Which orbitals give the best lower bound from a few operators: 6 electrons in 6 orbitals of ZnFH₃²⁻

ZnFH₃²⁻, tetrahedral at the metal. Bond lengths in Å: Zn–H3, Zn–H4 1.58. We keep 6 electrons in 6 localized RHF/def2-SVP orbitals, and freeze the other 38. Filled in the mean field: 1 = p(F), 2 = σ(Zn–H3), 3 = σ(Zn–H4). Empty: 4 = sp(Zn), 5 = σ*(Zn–H3), 6 = σ*(Zn–H4).

Let a_p and b_p remove an up and a down electron from orbital p, and E_pq = a_p†a_q + b_p†b_q. Then H = Σ h_pq E_pq + ½ Σ (pq|rs) (E_pq E_rs − δ_qr E_ps) is defined by these rounded integrals, with h_pq = h_qp and (pq|rs) = (qp|rs) = (rs|pq). Any others are set to zero. That can drop small repulsion integrals, apart from their mean field, which we add to h. With that and the rounding, this H is only a model of the active space. Energies are in millihartree.
h11 = −1712, h22 = −1324, h33 = −1324, h44 = −893, h55 = −735, h66 = −735, h12 = 25, h13 = 25, h14 = −24, h15 = −5, h16 = −5, h23 = −44, h24 = −30, h25 = 50, h26 = −36, h34 = −30, h35 = −36, h36 = 50, h45 = −77, h46 = −77, h56 = −65
(11|11) = 816, (11|22) = 195, (11|33) = 195, (11|44) = 378, (11|55) = 241, (11|66) = 241, (22|22) = 529, (22|33) = 210, (22|44) = 256, (22|55) = 464, (22|66) = 243, (33|33) = 529, (33|44) = 256, (33|55) = 243, (33|66) = 464, (44|44) = 338, (44|55) = 288, (44|66) = 288, (55|55) = 457, (55|66) = 276, (66|66) = 457
(14|14) = 39, (15|15) = 5, (16|16) = 5, (24|24) = 13, (25|25) = 103, (26|26) = 10, (34|34) = 13, (35|35) = 10, (36|36) = 103, (45|45) = 25, (46|46) = 25, (56|56) = 18
(11|14) = 96, (11|15) = 27, (11|16) = 27, (11|24) = 22, (11|25) = 19, (11|34) = 22, (11|36) = 19, (11|45) = 37, (11|46) = 37, (11|56) = −12, (22|14) = −18, (22|15) = −13, (22|25) = −120, (22|26) = −8, (22|34) = −7, (22|35) = 25, (22|36) = 18, (22|45) = −4, (22|46) = −16, (22|56) = 20, (33|14) = −18, (33|16) = −13, (33|24) = −7, (33|25) = 18, (33|26) = 25, (33|35) = −9, (33|36) = −120, (33|45) = −16, (33|46) = −4, (33|56) = 20, (44|12) = −4, (44|13) = −4, (44|23) = 5, (44|24) = 8, (44|25) = 18, (44|26) = 4, (44|34) = 8, (44|35) = 4, (44|36) = 18, (44|45) = 11, (44|46) = 11, (55|14) = −18, (55|15) = −11, (55|24) = 5, (55|25) = −98, (55|26) = −4, (55|35) = 19, (55|36) = 18, (55|46) = −10, (55|56) = 13, (66|14) = −18, (66|16) = −11, (66|25) = 18, (66|26) = 19, (66|34) = 5, (66|35) = −4, (66|36) = −98, (66|45) = −10, (66|56) = 13
(12|25) = −4, (13|36) = −4, (14|15) = 9, (14|16) = 9, (15|45) = −4, (16|46) = −4, (23|25) = 5, (23|26) = 4, (23|35) = 4, (23|36) = 5, (23|56) = 4, (24|26) = −4, (24|34) = 5, (24|45) = 15, (24|46) = 5, (24|56) = −4, (25|26) = 8, (25|35) = −4, (25|45) = 9, (25|56) = −5, (26|36) = −4, (26|45) = −4, (26|56) = 9, (34|35) = −4, (34|45) = 5, (34|46) = 15, (34|56) = −4, (35|36) = 8, (35|46) = −4, (35|56) = 9, (36|46) = 9, (36|56) = −5, (45|46) = 4

E₀ is the lowest energy of this finite-basis H for 6 electrons with total spin 0. ⟨H⟩ is linear in the moments γ_pq = ⟨E_pq⟩ and Γ(pq|rs) = ⟨E_pq E_rs⟩ − δ_qr γ_ps, the spin-free one- and two-electron reduced density matrices (RDMs). As H is real, we can take the state to be real, with γ_pq = γ_qp and Γ(pq|rs) = Γ(rs|pq) = Γ(qp|sr). Minimizing ⟨H⟩ over all values of the moments that meet a chosen set of necessary conditions is a semidefinite program, and gives a lower bound (the variational 2-RDM method, or bootstrap).

Our operators are the excitations E_pq, the triplet excitations M_pq = √6 b_p†a_q, the singlet pairs S_pq = b_q a_p + b_p a_q, the triplet pairs T_pq = √6 a_q a_p, the hole pairs S† and T†, and c_p = √2 a_p and c†. The square roots only clear fractions. Averaging a state over all directions of its spin leaves γ and Γ unchanged, so we always do so, for trial states too. Then γ and Γ determine the averages of our operators' products. Normal ordering gives
⟨M_pq†M_rs⟩ = 3δ_pr γ_qs − Γ(qp|rs) − 2Γ(qs|rp)
⟨S_pq†S_rs⟩ = Γ(pr|qs) + Γ(ps|qr)
For holes, add 2δ_pq w_rs + 2δ_rs w_pq − δ_ps w_rq − δ_rq w_ps to each Γ(pq|rs), where w = δ − γ.

The N-representability conditions that we impose are:
- Sum rules, two for the number of electrons and one for the total spin: Σ γ_pp = 6, Σ_r Γ(pq|rr) = 5γ_pq and Σ_r Γ(pr|rq) = −γ_pq.
- Box bounds: 0 ≤ γ_pp ≤ 2, 0 ≤ Γ(pp|qq) ≤ 4, and any other γ is within ±1 and Γ within ±2.
- ⟨A†A⟩ ≥ 0 for each single operator A above.
- The square O†O has ⟨O†O⟩ ≥ 0 for every real combination O of the operators in a chosen basis, so that their moment matrix ⟨A†B⟩ is positive semidefinite. It has a block for each type of operator, and the constant 1 counts as type E. Complete blocks give the P (S, T), Q (S†, T†) and G (E, M) conditions.

This H is small enough to diagonalize, so we do that first. To make a trial state, we take the main kets of the exact lowest state, and optimize and round their amplitudes. This trial state, which we don't normalize, gives an upper bound. In its kets, pq creates the singlet pair a_p†b_q† + a_q†b_p†, and pp creates a_p†b_p†.
ψ = 500|11 22 33⟩ − 37|11 22 66⟩ − 37|11 33 55⟩ − 13|22 33 44⟩ − 4|11 22 44⟩ − 4|11 22 56⟩ − 4|11 33 44⟩ − 4|11 33 56⟩ + 3|11 55 66⟩ − 3|22 33 45⟩ − 3|22 33 46⟩ − 2|11 22 55⟩ + 2|11 23 44⟩ − 2|11 23 55⟩ − 2|11 23 66⟩ − 2|11 33 66⟩ − 2|14 22 33⟩ + |11 22 45⟩ − |11 22 46⟩ − |11 33 45⟩ + |11 33 46⟩ − |22 33 55⟩ − |22 33 66⟩ + |22 44 66⟩ + |33 44 55⟩
Its energy is U ≈ −4463.184, and its correlation energy, counted from its first ket, is 17.2. The orbitals hold 2.00, 1.99, 1.99, 0.00, 0.01 and 0.01 electrons. By the gap we mean U minus the lower bound, and by a gain or loss a rise or fall of the lower bound. We also solve with complete blocks beforehand, and use that bound and E₀ to judge our progress and decide when to stop.

We start with these operators in the basis:
Complete blocks: E, T
The bound is then −4487.83.

A complete block is the same condition in any orbitals, but a few operators are not, and nor are the box bounds. We add up to 14 operators in these orbitals, and then start again in delocalized orbitals that span the same space. To set that budget, we made a first run in each set of orbitals, not shown here. Each could go past 9 operators while its gap was still large, but had to stop once it had 21 or more. They added 14 and 19 respectively. We took the smallest number, but at least 9. At each step we look for single operators or small groups that would rule out the current minimizer, and shortlist them, mainly by cheap estimates that use ψ. We try each candidate by solving again, and keep the one that raises the bound most per operator. Those that we show or work through are picked afterwards: the winner, and a sample that favours large gains and violations. Choices are made before rounding, and ties or very near ties are broken arbitrarily. Gains, losses and computed bounds follow from the rounded gaps, so a very small gain or loss shows as zero. Moments, matrix entries, weights and other diagnostics are each rounded from unrounded values, so they can disagree in the last digits, or show as zero when small. Numbers are computed in floating point unless they are called proved. Proved bounds are rounded outwards, and the windows between them come from the printed numbers, as do percentages. By the minimizer we mean the optimal moments, taken near their analytic centre if they aren't unique.

In tables, O combines the new operators, and perhaps some already in the basis, so that its square has a negative average at the minimizer.

Steps 1 to 3, showing only what we keep:
step | gap | add | O | ⟨O†O⟩ | in ψ | gain
1 | 24.65 | M25, M52 | M25 − 0.1 M52 | −0.12 | 0.005 | 6.78
2 | 17.87 | M36, M63 | M36 − 0.1 M63 | −0.11 | 0.005 | 6.64
3 | 11.23 | S11†, S44† | S11† + 0.1 S44† | −0.041 | 0.022 | 2.31

The dual solution is a certificate: it writes ⟨H⟩ as the bound plus nonnegative terms, such as weighted squares. A term's slack is its value in ψ, so the slacks add up to the gap and show where the bound, or ψ, falls short. In a tight certificate, an operator's square can therefore have a large weight only if the operator nearly annihilates ψ. A certificate's split into squares isn't unique, so squares that we quote in different places can come from different splits. If a square averages to −v at the minimizer, forcing it up to zero should raise the bound by about kv²/2, where k is its stiffness. A new operator often gains more than that, since it allows other squares too. One extra solve gives the stiffness of every square: 1/k = gᵀ(∇²Φ)⁻¹g, where g is the gradient of that average with respect to the independent moments, and Φ = −μ Σ log det is the interior-point solver's barrier, summed over the blocks and scalar inequalities, at the central path's point with μ = gap/200.

Step 4. The gap is 8.92. We try 31 candidates, and show 7.
Terms with most slack, taking at most one from each block: the square of E24 + 0.99 E34 − 0.73 E33 + 2.9 + … with weight 36 has 1.8; the square of S11† + 0.05 S44† with weight 105 has 0.36.
The off-diagonal moments that lower the minimizer's energy most, relative to ψ, are Γ(11|14) = −0.030 (−0.008 in ψ; coefficient 192 in ⟨H⟩, counting every term with this moment), Γ(33|36) = 0.009 (0.000 in ψ; coefficient −240 in ⟨H⟩), Γ(22|25) = 0.009 (0.000 in ψ; coefficient −240 in ⟨H⟩) and Γ(14|14) = −0.10 (−0.05 in ψ; coefficient 39 in ⟨H⟩).
add | lowest eigenvector of the enlarged matrix | eigenvalue −v | eigenvector's square in ψ | k | kv²/2 | gain
M35 | 0.7 M36 + 0.6 M35 − 0.4 M25 − 0.07 M63 + … | −0.018 | 0.0019 | 530 | 0.09 | 0.25
S22, S44 | S44 + 0.08 S22 | −0.025 | 0.024 | 860 | 0.27 | 0.40
S14† | 0.8 S11† + 0.6 S14† + 0.04 S44† | −0.012 | 0.0015 | 5200 | 0.37 | 0.68
S22†, S33†, S55† | 0.6 S22† + 0.6 S33† + 0.4 S11† + 0.1 S44† + … | −0.10 | 0.068 | 150 | 0.75 | 1.82
S22†, S33†, S55†, S66† | 0.6 S22† + 0.6 S33† + 0.4 S11† + 0.1 S44† + … | −0.15 | 0.074 | 120 | 1.4 | 3.46
S22†, S33†, S66† | 0.6 S33† + 0.6 S22† + 0.4 S11† + 0.1 S44† + … | −0.10 | 0.068 | 150 | 0.75 | 1.82
S66† | S11† + 0.05 S44† + 0.04 S66† | −0.0076 | 0.010 | 2500 | 0.07 | 0.21
We keep S22†, S33†, S55† and S66†. To see why S22† and S55† go together, note that S22†|11 33 55⟩ = S55†|11 22 33⟩. These kets have amplitudes −37 and 500 in ψ, so they cancel in S22† + 0.074 S55†. Its square averages to 0.00089 in ψ, against 0.023 for S22† alone. The new certificate has S55† in the square of S22† + 0.28 S33† + 0.14 S11† + 0.09 S55† + …, with weight 92, and its cross terms with S55† supply 31 of the coefficient 103 of Γ(25|25) in ⟨H⟩.

Step 5. The gap is 5.46. We try 31 candidates, and show 7.
Terms with most slack: the square of E14 − 0.75 E22 − 0.74 E55 + 3.02 + … with weight 146 has 1.2; the square of S11† + 0.85 S33† + 0.85 S22† + 0.09 S55† + … with weight 46 has 0.6.
(a) The minimizer has Γ(14|16) = −0.08 (−0.01 in ψ; coefficient 18 in ⟨H⟩) and Γ(11|11) = 1.988 (1.998 in ψ). For A = S11†, B = S46† and C = S44†,
⟨A†A⟩ = 4 − 4γ11 + 2Γ(11|11) = 0.010
⟨A†B⟩ = 2Γ(14|16) = −0.159, ⟨B†B⟩ = 2 − γ44 − γ66 + Γ(44|66) + Γ(46|64) = 1.98
⟨A†C⟩ = 2Γ(14|14) = −0.20, ⟨B†C⟩ = −2γ46 + 2Γ(44|46) = 0.00, ⟨C†C⟩ = 4 − 4γ44 + 2Γ(44|44) = 3.97
So O = A + 0.1B + 0.05C has ⟨O†O⟩ = −0.012, against 0.018 in ψ.
Adding S46† would give the enlarged matrix the lowest eigenvalue −0.023, whose eigenvector's square has stiffness 980, which suggests a gain of 0.26. It gains 0.68.
(b) The minimizer has Γ(14|16) = −0.08 (−0.01 in ψ; coefficient 18 in ⟨H⟩) and Γ(14|15) = −0.08 (−0.01 in ψ; coefficient 18 in ⟨H⟩). For A = S11†, B = S45†, C = S46† and D = S56†,
⟨A†A⟩ = 4 − 4γ11 + 2Γ(11|11) = 0.010
⟨A†B⟩ = 2Γ(14|15) = −0.159, ⟨B†B⟩ = 2 − γ44 − γ55 + Γ(44|55) + Γ(45|54) = 1.98
⟨A†C⟩ = 2Γ(14|16) = −0.159, ⟨B†C⟩ = −γ56 + Γ(44|56) + Γ(45|64) = −0.01, ⟨C†C⟩ = 2 − γ44 − γ66 + Γ(44|66) + Γ(46|64) = 1.98
⟨A†D⟩ = 2Γ(15|16) = 0.04, ⟨B†D⟩ = −γ46 + Γ(45|56) + Γ(46|55) = −0.01, ⟨C†D⟩ = −γ45 + Γ(45|66) + Γ(46|65) = −0.01, ⟨D†D⟩ = 2 − γ55 − γ66 + Γ(55|66) + Γ(56|65) = 1.98
So O = A + 0.1B + 0.1C − 0.02D has ⟨O†O⟩ = −0.015, against 0.034 in ψ.
Adding S45†, S46† and S56† would give eigenvalue −0.037 and stiffness 690, so we expect 0.47. They gain 1.86, and separately they gain 0.67, 0.68 and 0.40.
Gains from other candidates: M11 and M14 → 0.36; M22 → 0.11; S11, S14 and S44 → 0.31; S45† → 0.67; S56† → 0.40.
We keep S46†, which puts a singlet pair into sp(Zn) and σ*(Zn–H4). The new certificate has S46† in the square of S11† − 0.57 S22† + 0.18 S33† + 0.04 S46† + …, with weight 76, and its cross terms with S46† supply 11 of the coefficient 18 of Γ(14|16) in ⟨H⟩.

Step 6. The gap is 4.78. We try 29 candidates, and show 12.
(a) The minimizer has Γ(11|14) = −0.025 (−0.008 in ψ; coefficient 192 in ⟨H⟩). For A = M11 and B = M14,
⟨A†A⟩ = 3γ11 − 3Γ(11|11) = 0.004
⟨A†B⟩ = 3γ14 − 3Γ(11|14) = 0.023, ⟨B†B⟩ = 3γ44 − 2Γ(11|44) − Γ(14|41) = 0.004
So O = A − B has ⟨O†O⟩ = −0.038, against 0.0033 in ψ.
Adding M11 and M14 would give eigenvalue −0.019 and stiffness 1400, so we expect 0.25. They gain 0.43, and separately they gain 0.00 and 0.00.
(b) The minimizer has Γ(14|15) = −0.08 (−0.01 in ψ; coefficient 18 in ⟨H⟩) and Γ(34|35) = 0.06 (0.00 in ψ; coefficient −8 in ⟨H⟩). For A = S33†, B = S11†, C = S45† and D = S66†,
⟨A†A⟩ = 4 − 4γ33 + 2Γ(33|33) = 0.028
⟨A†B⟩ = 2Γ(13|13) = 0.006, ⟨B†B⟩ = 4 − 4γ11 + 2Γ(11|11) = 0.011
⟨A†C⟩ = 2Γ(34|35) = 0.13, ⟨B†C⟩ = 2Γ(14|15) = −0.16, ⟨C†C⟩ = 2 − γ44 − γ55 + Γ(44|55) + Γ(45|54) = 1.98
⟨A†D⟩ = 2Γ(36|36) = −0.32, ⟨B†D⟩ = 2Γ(16|16) = −0.01, ⟨C†D⟩ = 2Γ(46|56) = 0.00, ⟨D†D⟩ = 4 − 4γ66 + 2Γ(66|66) = 3.97
So O = A − 0.9B − 0.1C + 0.1D has ⟨O†O⟩ = −0.031, against 0.019 in ψ.
Adding S45† would give eigenvalue −0.022 and stiffness 1100, so we expect 0.27. It gains 0.68.
(c) The minimizer has Γ(11|16) = −0.009 (0.000 in ψ; coefficient 54 in ⟨H⟩). For A = S16† and B = S11†,
⟨A†A⟩ = 2 − γ11 − γ66 + Γ(11|66) + Γ(16|61) = 0
⟨A†B⟩ = −2γ16 + 2Γ(11|16) = −0.011, ⟨B†B⟩ = 4 − 4γ11 + 2Γ(11|11) = 0.011
So O = A + 0.6B has ⟨O†O⟩ = −0.0092, against 0.0027 in ψ.
Adding S16† would give eigenvalue −0.011 and stiffness 2500, so we expect 0.15. It gains 0.14.
Gains from other candidates: M21 → 0.01; M26 → 0.17; M33 → 0.09; M45 → 0.03; M46 → 0.02; M55 → 0.03; S11 and S44 → 0.19; S56† → 0.44; T14† and T15† → 0.33.
We keep S45†, which puts a singlet pair into sp(Zn) and σ*(Zn–H3).

Step 7. The gap is 4.10. We try 29 candidates, and show 8.
Slack in each block or other part of the certificate, leaving out any that rounds to zero: box bounds 0.01, single operators 0.09, E 2.83, M 0.07, S† 0.94, T 0.16.
Off the diagonal, the energy is lowered most by Γ(11|14) = −0.026 (−0.008 in ψ; coefficient 192 in ⟨H⟩), Γ(33|36) = 0.009 (0.000 in ψ; coefficient −240 in ⟨H⟩), Γ(22|25) = 0.009 (0.000 in ψ; coefficient −240 in ⟨H⟩) and Γ(14|14) = −0.10 (−0.05 in ψ; coefficient 39 in ⟨H⟩).
add | eigenvector | −v | in ψ | k | kv²/2 | gain
M21 | 0.8 M25 + 0.6 M36 − 0.2 M21 − 0.06 M52 + … | −0.0013 | 0.0014 | 5300 | <0.01 | 0.02
M22 | 0.7 M22 + 0.7 M25 − 0.1 M36 − 0.05 M52 + … | −0.0089 | 0.00051 | 2000 | 0.08 | 0.11
M26 | 0.7 M26 + 0.6 M25 − 0.4 M36 − 0.07 M52 + … | −0.020 | 0.0029 | 500 | 0.10 | 0.17
S11, S44 | S44 + 0.05 S11 | −0.010 | 0.0031 | 3100 | 0.16 | 0.19
S14† | 0.8 S11† + 0.6 S14† − 0.05 S22† − 0.05 S33† + … | −0.011 | 0.0013 | 8400 | 0.51 | 0.71
S24† | 0.8 S22† − 0.4 S11† − 0.3 S24† − 0.2 S33† + … | −0.0018 | 0.0027 | 4500 | 0.01 | 0.04
S56† | 0.7 S33† + 0.7 S22† − 0.2 S11† + 0.07 S56† + … | −0.010 | 0.0073 | 3400 | 0.17 | 0.50
T14†, T16† | 0.8 T14† + 0.6 T16† | −0.0062 | 0.00088 | 7000 | 0.13 | 0.22
We keep S14†, which puts a singlet pair into p(F) and sp(Zn). Since S14† puts an electron into the nearly full p(F), it nearly annihilates ψ, and its square averages to only 0.0002 there. The new certificate has S14† in the square of S11† + 0.27 S14† − 0.07 S33† − 0.06 S22† + …, with weight 178, and its cross terms with S14† supply all of the coefficient 192 of Γ(11|14) in ⟨H⟩.

Step 8. The gap is 3.39. We try 24 candidates, and show 6.
add | eigenvector | −v | in ψ | k | kv²/2 | gain
M26 | 0.7 M25 + 0.6 M26 − 0.3 M36 − 0.07 M52 + … | −0.017 | 0.0023 | 580 | 0.08 | 0.15
M34 | 0.8 M36 − 0.5 M34 − 0.1 M25 − 0.06 M63 + … | −0.0068 | 0.00074 | 1300 | 0.03 | 0.08
M35 | 0.7 M36 + 0.6 M35 − 0.4 M25 − 0.07 M63 + … | −0.018 | 0.0024 | 580 | 0.09 | 0.16
M53 | 0.9 M36 − 0.5 M25 − 0.07 M63 − 0.03 M53 + … | −0.0046 | 0.0027 | 10000 | 0.11 | 0.15
S15† | 0.7 S15† + 0.7 S11† + 0.2 S14† − 0.08 S22† + … | −0.0095 | 0.0012 | 2500 | 0.11 | 0.12
S56† | 0.7 S33† + 0.7 S22† − 0.2 S11† + 0.07 S56† + … | −0.0093 | 0.0065 | 4100 | 0.18 | 0.45
We keep S56†, which puts a singlet pair into σ*(Zn–H3) and σ*(Zn–H4).

With 14 operators added, the bound is −4466.126 and the gap is 2.942.

The sum-of-squares certificate for the conditions that we chose, rounded to rational numbers and verified in exact arithmetic, proves E₀ ≥ −4466.126. These are some of its main squares:
weight | operator | slack
274 | E36 − 0.47 E33 − 0.4 E66 + 0.95 + … | 0.16
273 | E25 − 0.48 E22 − 0.4 E55 + 0.93 + … | 0.16
167 | E33 + 0.98 E66 + 0.71 E22 − 3.43 + … | 0.23
The sum E33 + E66 counts the electrons in σ(Zn–H4) and σ*(Zn–H4) together, and that number fluctuates much less than its parts: its variance is 0.00086 in ψ, against 0.023 for E33 alone.
The sum E22 + E55 counts the electrons in σ(Zn–H3) and σ*(Zn–H3) together, and that number fluctuates much less than its parts: its variance is 0.00086 in ψ, against 0.023 for E22 alone.
The sum E33 + E66 counts the electrons in σ(Zn–H4) and σ*(Zn–H4) together, and that number fluctuates much less than its parts: its variance is 0.00086 in ψ, against 0.022 for E66 alone.

With the trial state, we have proved −4466.126 ≤ E₀ ≤ −4463.183, a window of 2.943, or 17% of ψ's correlation energy. Our earlier diagonalization gave E₀ ≈ −4463.268, so the lower bound is off by 2.858 and the upper by 0.085.

Now take delocalized orbitals. In terms of the first set of orbitals χ, they are:
1 = p(F) ≈ 0.94χ1 − 0.23χ2 − 0.23χ3
2 = p(F) + σ(Zn–H3) + σ(Zn–H4) ≈ 0.33χ1 + 0.67χ2 + 0.67χ3
3 = σ(Zn–H3) − σ(Zn–H4) ≈ 0.71χ2 − 0.71χ3
4 = sp(Zn) ≈ 0.95χ4 + 0.21χ5 + 0.21χ6
5 = sp(Zn) − σ*(Zn–H3) − σ*(Zn–H4) ≈ 0.30χ4 − 0.67χ5 − 0.68χ6
6 = σ*(Zn–H3) − σ*(Zn–H4) ≈ 0.71χ5 − 0.71χ6
The integrals are rounded afresh, so E₀ may change a little:
h11 = −1697, h22 = −1383, h33 = −1271, h44 = −947, h55 = −745, h66 = −671, h12 = −76, h14 = −16, h15 = 7, h24 = −40, h25 = −28, h36 = 86, h45 = 63
(11|11) = 690, (11|22) = 274, (11|33) = 212, (11|44) = 385, (11|55) = 230, (11|66) = 264, (22|22) = 343, (22|33) = 348, (22|44) = 272, (22|55) = 359, (22|66) = 321, (33|33) = 371, (33|44) = 254, (33|55) = 365, (33|66) = 336, (44|44) = 354, (44|55) = 278, (44|66) = 294, (55|55) = 410, (55|66) = 346, (66|66) = 358
(12|12) = 79, (13|13) = 17, (14|14) = 41, (15|15) = 7, (16|16) = 8, (23|23) = 143, (24|24) = 22, (25|25) = 55, (26|26) = 39, (34|34) = 12, (35|35) = 63, (36|36) = 55, (45|45) = 21, (46|46) = 30, (56|56) = 81
(11|12) = 165, (11|14) = 72, (11|15) = −4, (11|24) = 59, (11|25) = −6, (11|36) = 13, (11|45) = −4, (22|12) = −28, (22|15) = −7, (22|24) = −15, (22|25) = 26, (22|36) = −51, (22|45) = −18, (33|12) = −55, (33|14) = −12, (33|15) = −13, (33|24) = −25, (33|25) = 47, (33|36) = −61, (33|45) = −22, (44|12) = 35, (44|14) = −8, (44|15) = 4, (44|24) = 26, (44|25) = −12, (44|36) = 13, (44|45) = −9, (55|12) = −52, (55|14) = −13, (55|15) = −5, (55|24) = −27, (55|25) = 20, (55|36) = −61, (55|45) = −14, (66|12) = −28, (66|14) = −17, (66|15) = −11, (66|24) = −11, (66|25) = 35, (66|36) = −34, (66|45) = −13
(12|14) = 35, (12|24) = 27, (12|25) = −11, (12|36) = 22, (12|45) = 8, (13|23) = −48, (13|26) = 16, (13|34) = 5, (13|35) = −26, (13|46) = −16, (13|56) = 32, (14|15) = −3, (14|24) = 6, (14|25) = 5, (14|36) = −7, (14|45) = 5, (15|24) = 4, (15|25) = −17, (15|36) = 12, (16|23) = 9, (16|26) = −12, (16|34) = −7, (16|35) = 12, (16|46) = −6, (16|56) = −11, (23|26) = −50, (23|34) = −21, (23|35) = 79, (23|46) = 38, (23|56) = −98, (24|25) = −8, (24|36) = 16, (24|45) = −7, (25|36) = −40, (25|45) = −14, (26|34) = 14, (26|35) = −44, (26|46) = −9, (26|56) = 46, (34|35) = −15, (34|46) = 5, (34|56) = 18, (35|46) = 21, (35|56) = −65, (36|45) = 14, (46|56) = −25

As before, we first diagonalize H, solve with complete blocks, and make a trial state:
ψ = 500|11 22 33⟩ − 23|11 22 55⟩ − 19|11 22 66⟩ − 19|11 33 55⟩ − 16|11 23 56⟩ − 14|22 33 44⟩ − 12|11 33 66⟩ − 8|11 33 44⟩ + 7|11 22 45⟩ + 6|11 23 46⟩ − 5|12 33 55⟩ − 4|11 22 44⟩ + 4|11 33 45⟩ − 4|12 33 66⟩ + 4|13 22 56⟩ − 3|13 22 46⟩ − 3|14 22 33⟩ − 2|11 25 33⟩ + 2|11 55 66⟩ + 2|12 33 44⟩ + 2|12 33 45⟩ − 2|22 33 55⟩ − 2|22 33 66⟩ − |11 25 36⟩ + |22 33 45⟩
Its energy is U ≈ −4457.391, and its correlation energy, counted from its first ket, is 17.4. The orbitals hold 2.00, 1.99, 1.99, 0.00, 0.01 and 0.01 electrons.

With the same starting basis, the bound is −4484.18.

Step 1. The gap is 26.79. We try 12 candidates, and show 7.
Off the diagonal, the energy is lowered most by Γ(35|35) = −0.24 (−0.09 in ψ; coefficient 63 in ⟨H⟩), Γ(25|25) = −0.23 (−0.08 in ψ; coefficient 55 in ⟨H⟩), Γ(36|36) = −0.22 (−0.08 in ψ; coefficient 55 in ⟨H⟩) and Γ(14|14) = −0.24 (−0.06 in ψ; coefficient 41 in ⟨H⟩).
add | eigenvector | −v | in ψ | k | kv²/2 | gain
M14, M41 | M14 − 0.1 M41 | −0.087 | 0.051 | 400 | 1.5 | 2.67
M25, M36, M52, M63 | 0.7 M25 − 0.7 M36 − 0.1 M52 + 0.1 M63 | −0.16 | 0.049 | 220 | 2.8 | 6.20
S22, S33, S55, S66 | 0.8 S55 + 0.6 S66 + 0.2 S33 + 0.1 S22 | −0.20 | 0.066 | 220 | 4.4 | 6.71
S33, S55 | S55 + 0.1 S33 | −0.059 | 0.029 | 740 | 1.3 | 1.98
S33, S55, S66 | 0.7 S55 + 0.7 S66 + 0.2 S33 | −0.13 | 0.048 | 390 | 3.3 | 4.76
S22†, S33†, S55† | 0.7 S33† + 0.7 S22† + 0.2 S55† | −0.12 | 0.053 | 330 | 2.4 | 4.38
S22†, S33†, S55†, S66† | 0.7 S33† + 0.6 S22† + 0.2 S55† + 0.1 S66† | −0.19 | 0.068 | 220 | 4.0 | 6.80
We keep S22†, S33†, S55† and S66†. Note that S33†|11 22 66⟩ = S66†|11 22 33⟩. These kets have amplitudes −19 and 500 in ψ, so they cancel in S33† + 0.038 S66†. Its square averages to 0.010 in ψ, against 0.016 for S33† alone. The new certificate has S66† in the square of S33† + 0.79 S22† + 0.09 S55† + 0.07 S66†, with weight 68, and its cross terms with S66† supply 18 of the coefficient 55 of Γ(36|36) in ⟨H⟩.

Step 2. The gap is 19.99. We try 14 candidates, and show 8.
Terms with most slack: the square of E14 − 0.91 E36 + 0.89 E25 + 0.62 + … with weight 92 has 3.7; the square of S23† with weight 89 has 0.8.
Off the diagonal, the energy is lowered most by Γ(26|35) = 0.19 (0.07 in ψ; coefficient −88 in ⟨H⟩), Γ(25|36) = 0.15 (0.06 in ψ; coefficient −80 in ⟨H⟩), Γ(14|14) = −0.23 (−0.06 in ψ; coefficient 41 in ⟨H⟩) and Γ(11|14) = −0.040 (−0.012 in ψ; coefficient 144 in ⟨H⟩).
add | eigenvector | −v | in ψ | k | kv²/2 | gain
M14, M41 | M14 − 0.1 M41 | −0.082 | 0.047 | 480 | 1.6 | 2.37
S23, S56 | S56 − 0.2 S23 | −0.056 | 0.022 | 1300 | 2.0 | 1.81
S11† | 0.9 S11† + 0.3 S33† − 0.2 S22† + 0.07 S66† + … | −0.024 | 0.022 | 410 | 0.12 | 0.53
S11†, S44† | 0.8 S11† + 0.4 S22† + 0.3 S33† + 0.1 S44† + … | −0.10 | 0.062 | 200 | 1.0 | 4.07
S12† | 0.8 S12† − 0.6 S33† − 0.3 S22† − 0.08 S55† + … | −0.036 | 0.0073 | 1200 | 0.78 | 1.28
S23†, S56† | S23† − 0.2 S56† | −0.056 | 0.022 | 1600 | 2.5 | 3.59
S44† | 0.9 S22† + 0.5 S33† + 0.09 S44† + 0.06 S55† + … | −0.031 | 0.021 | 1100 | 0.53 | 1.32
S45† | S33† + 0.2 S22† + 0.06 S55† − 0.06 S45† + … | −0.0064 | 0.0030 | 3000 | 0.06 | 0.24
We keep S11† and S44†. The new certificate has S44† in the square of S11† + 0.52 S22† + 0.44 S33† + 0.09 S44† + …, with weight 55, and its cross terms with S44† supply 21 of the coefficient 41 of Γ(14|14) in ⟨H⟩.

Step 3. The gap is 15.92. We try 12 candidates, and show 5.
Slack by part: single operators 1.3, E 13.4, S† 1.0, T 0.2.
add | eigenvector | −v | in ψ | k | kv²/2 | gain
S23, S56 | S56 − 0.2 S23 | −0.049 | 0.019 | 1400 | 1.7 | 1.76
S12† | 0.8 S12† − 0.4 S33† + 0.4 S11† − 0.3 S22† + … | −0.041 | 0.0071 | 1800 | 1.5 | 2.64
S23†, S46†, S56† | S23† − 0.2 S56† + 0.07 S46† | −0.060 | 0.022 | 1500 | 2.7 | 4.34
S23†, S56† | S23† − 0.2 S56† | −0.051 | 0.019 | 1800 | 2.3 | 3.61
S45† | 0.9 S33† + 0.3 S11† + 0.2 S22† − 0.07 S45† + … | −0.0085 | 0.0048 | 2400 | 0.09 | 0.31
We keep S12†. Since S12† puts an electron into the nearly full p(F), it nearly annihilates ψ, and its square averages to only 0.0008 there. The new certificate has S12† in the square of S12† − 0.84 S33† + 0.78 S11† − 0.51 S22† + …, with weight 53, and its cross terms with S12† supply 167 of the coefficient 330 of Γ(11|12) in ⟨H⟩.

Step 4. The gap is 13.28. We try 13 candidates, and show 9.
Terms with most slack: the square of E36 − 0.83 E25 − 0.38 E33 + 1.3 + … with weight 161 has 2.4; the square of S23† with weight 133 has 1.2; the square of S11† + 0.64 S22† + 0.55 S33† + 0.17 S12† + … with weight 69 has 0.5.
(a) The minimizer has Γ(26|35) = 0.18 (0.07 in ψ; coefficient −88 in ⟨H⟩), Γ(25|36) = 0.14 (0.06 in ψ; coefficient −80 in ⟨H⟩), Γ(22|33) = 3.94, Γ(23|32) = −1.98, Γ(55|66) = 0.006 and Γ(56|65) = −0.006. For O = S56 − 0.2 S23,
⟨O†O⟩ = [Γ(55|66) + Γ(56|65)] + 0.04[Γ(22|33) + Γ(23|32)] − 0.4[Γ(25|36) + Γ(26|35)] = 0.000 + 0.078 − 0.128 = −0.050, against 0.038 in ψ.
Adding S23 and S56 would give eigenvalue −0.051 and stiffness 1500, so we expect 2.0. They gain 2.16.
(b) The minimizer has Γ(26|35) = 0.18 (0.07 in ψ; coefficient −88 in ⟨H⟩) and Γ(25|36) = 0.14 (0.06 in ψ; coefficient −80 in ⟨H⟩). For A = S23† and B = S56†,
⟨A†A⟩ = 2 − γ22 − γ33 + Γ(22|33) + Γ(23|32) = 0
⟨A†B⟩ = Γ(25|36) + Γ(26|35) = 0.32, ⟨B†B⟩ = 2 − γ55 − γ66 + Γ(55|66) + Γ(56|65) = 1.97
So O = A − 0.2B has ⟨O†O⟩ = −0.049, against 0.039 in ψ.
Adding S23† and S56† would give eigenvalue −0.051 and stiffness 1900, so we expect 2.5. They gain 4.36, though neither helps alone.
(c) The minimizer has Γ(26|35) = 0.18 (0.07 in ψ; coefficient −88 in ⟨H⟩) and Γ(25|36) = 0.14 (0.06 in ψ; coefficient −80 in ⟨H⟩). For A = S56, B = S46 and C = S23,
⟨A†A⟩ = Γ(55|66) + Γ(56|65) = 0
⟨A†B⟩ = Γ(45|66) + Γ(46|65) = 0.00, ⟨B†B⟩ = Γ(44|66) + Γ(46|64) = 0.01
⟨A†C⟩ = Γ(25|36) + Γ(26|35) = 0.32, ⟨B†C⟩ = Γ(24|36) + Γ(26|34) = −0.12, ⟨C†C⟩ = Γ(22|33) + Γ(23|32) = 1.97
So O = A − 0.3B − 0.2C has ⟨O†O⟩ = −0.063, against 0.035 in ψ.
Adding S23, S46 and S56 would give eigenvalue −0.058 and stiffness 1100, so we expect 1.9. They gain 2.80.
Gains from other candidates: S13†, S23† and S56† → 4.92; S14† → 0.62; S15† → 0.04; S23†, S46† and S56† → 4.99; S24† → 0.13; S25† → 0.06.
We keep S23† and S56†. Note that S23†|11 23 56⟩ = −2 S56†|11 22 33⟩ and S23†|11 25 36⟩ = S56†|11 22 33⟩. In ψ, |11 23 56⟩, |11 25 36⟩ and |11 22 33⟩ have amplitudes −16, −1 and 500, so they cancel in S23† − 0.062 S56†. Its square averages to 0.0012 in ψ, against 0.0088 for S23† alone. The new certificate has S56† in the square of S23† − 0.08 S56†, with weight 173, and its cross terms with S56† supply −28 of the coefficient −88 of Γ(26|35) in ⟨H⟩.

Step 5. The gap is 8.92. We try 17 candidates, and show 6.
Off the diagonal, the energy is lowered most by Γ(11|14) = −0.029 (−0.012 in ψ; coefficient 144 in ⟨H⟩), Γ(26|35) = 0.096 (0.067 in ψ; coefficient −88 in ⟨H⟩) and Γ(14|14) = −0.11 (−0.06 in ψ; coefficient 41 in ⟨H⟩).
add | eigenvector | −v | in ψ | k | kv²/2 | gain
M23, M32 | 0.8 M23 + 0.6 M32 | −0.015 | 0.0019 | 2500 | 0.28 | 0.45
S13† | 0.8 S13† − 0.6 S23† + 0.09 S56† | −0.017 | 0.0045 | 2600 | 0.38 | 0.56
S13†, S46† | 0.7 S13† − 0.7 S23† + 0.09 S56† − 0.08 S46† | −0.030 | 0.0093 | 1800 | 0.81 | 1.59
S14† | 0.8 S11† + 0.6 S14† + 0.2 S12† + 0.04 S22† + … | −0.013 | 0.0017 | 5200 | 0.44 | 0.69
S45† | 0.9 S33† + 0.3 S22† + 0.2 S11† − 0.06 S45† + … | −0.0083 | 0.0037 | 3100 | 0.11 | 0.35
S46† | S23† − 0.08 S56† + 0.07 S46† | −0.0087 | 0.0043 | 6700 | 0.25 | 0.63
We keep S13† and S46†.

Steps 6 to 8, showing only what we keep:
step | gap | add | O | ⟨O†O⟩ | in ψ | gain
6 | 7.33 | S14† | S14† + 0.9 S11† | −0.012 | 0.0023 | 0.73
7 | 6.60 | S45† | S33† − 0.1 S45† + 0.05 S55† + 0.05 S66† | −0.010 | 0.011 | 0.68
8 | 5.92 | S25† | S25† + 0.9 S33† + 0.05 S66† + 0.04 S55† | −0.0087 | 0.0067 | 0.29

With 14 operators added, the bound is −4463.02 and the gap is 5.63.

The sum-of-squares certificate for the conditions that we chose, rounded to rational numbers and verified in exact arithmetic, proves E₀ ≥ −4463.03. These are some of its main squares:
weight | operator | slack
217 | E35 − 0.49 E26 + 0.35 E32 − 0.28 E56 + … | 0.4
217 | E36 − 0.48 E25 − 0.34 E55 + 1.14 + … | 0.3
87 | S33† + 0.51 S22† + 0.43 S25† − 0.4 S12† + … | 0.3

With the trial state, we have proved −4463.03 ≤ E₀ ≤ −4457.39, a window of 5.64, or 32% of ψ's correlation energy. Our earlier diagonalization gave E₀ ≈ −4457.52, so the lower bound is off by 5.51 and the upper by 0.13.

Each set of orbitals has its own trial state, and complete blocks would leave them gaps of 0.633 and 0.937. So to compare them, we give how far each gap is above that:
operators added, at most | localized orbitals | delocalized orbitals
0 | 24.02 | 25.85
3 | 17.24 | 25.85
6 | 8.29 | 14.98
8 | 8.29 | 12.34
11 | 4.15 | 6.39
14 | 2.309 | 4.69